Is there a bond in the 5gδ state of NeH¹⁰⁺?

An electron in ℝ³ has H = −½Δ − 10/r_A − 1/r_B in atomic units, with A and B fixed R apart. In ξ = (r_A+r_B)/R and η = (r_B−r_A)/R, the level that becomes 5g in the united atom, 5gδ, has axial angular momentum m = 2, no node in ξ and 2 nodes in η. With its energy E(R), does W = E + 10/R have a well, or dip under its limit at infinite R?

Bounds are rounded outwards (lower ones down, upper ones up), with distances after "good to" rounded up. The percentage and the limit on t come from the printed numbers, and are rounded down.

3dδ, 4fδ and 5gδ never cross, so at large R they end at −50/9 (n = 3 on A), −25/8 (n = 4 on A) and −2 (n = 5 on A), 5gδ with parabolic numbers n₁ = 0, n₂ = 2. There W ≈ −2 + 9/R − 3/(2R²) (uncertified), which repels at long range through the charges 1 and 9 of the fragments.

With E = −2p²/R², 2r_Ar_B(H−E) is the sum of X = −∂(ξ²−1)∂ + 4/(ξ²−1) + p²(ξ²−1) − 11Rξ on ξ > 1 and Y = −∂(1−η²)∂ + 4/(1−η²) + p²(1−η²) − 9Rη on |η| < 1. X's lowest eigenvalue α and Y's third β grow with p and cancel at the level, so 5gδ lies above a trial energy exactly when α + β > 0 there. On Laguerre and Legendre series, X and Y are diagonal plus a sum of squares. Dropping the squares beyond a cut gives exact floors under α and β, and zeroing the coefficients beyond it gives ceilings. At R = 31.2, cuts at N Laguerre and L Legendre terms give:
N | L | W ≥ | W ≤ | above −2?
2 | 14 | −5.690 | −1.244 | undecided
2 | 16 | −3.567 | −1.429 | undecided
2 | 18 | −2.330 | −1.568 | undecided
2 | 20 | −1.989 | −1.656 | yes
2 | 23 | −1.751 | −1.705 | yes
2 | 26 | −1.715 | −1.712 | yes

By the virial theorem the product RE falls as R grows, with slope −⟨−½Δ⟩. So a floor under E at R keeps W ≥ −2 inwards as far as (RE + 10)/(−2). From R = 40:
E(40) ≥ −2.03, so RW ≥ 40×(−2.03) + 10 = −71.2, good to 35.6.
E(35.6) ≥ −2.03, so RW ≥ 35.6×(−2.03) + 10 = −62.268, good to 31.2.
E(31.2) ≥ −2.04, so RW ≥ 31.2×(−2.04) + 10 = −53.648, good to 26.9.
E(26.9) ≥ −2.04, so RW ≥ 26.9×(−2.04) + 10 = −44.876, good to 22.5.
E(22.5) ≥ −2.05, so RW ≥ 22.5×(−2.05) + 10 = −36.125, good to 18.1.
E(18.1) ≥ −2.06, so RW ≥ 18.1×(−2.06) + 10 = −27.286, good to 13.7.
E(13.7) ≥ −2.09, so RW ≥ 13.7×(−2.09) + 10 = −18.633, good to 9.4.
E(9.4) ≥ −2.13, so RW ≥ 9.4×(−2.13) + 10 = −10.022, good to 5.1.
E(5.1) ≥ −2.24, so RW ≥ 5.1×(−2.24) + 10 = −1.424, good to 0.8.
E(0.8) ≥ −2.43, so RW ≥ 0.8×(−2.43) + 10 = 8.056, which isn't negative.
These 10 steps (0.2 s) prove W ≥ −2 for all R ≤ 40. They exclude neither a well above −2 nor one beyond 40. The 9/R alone would allow steps of 9/2 ≈ 4.5; the first is 4.4, and the shortest but the last 4.3.

At R = 31.2, E ≤ −2.0335 lies at least 0.0335 under −2, which is at least 10.4% of the repulsion 10/31.2. Multiplying both charges by t and dividing R by t multiplies E by t² and the repulsion by t³, so 5gδ would dip under its limit for t < 0.104.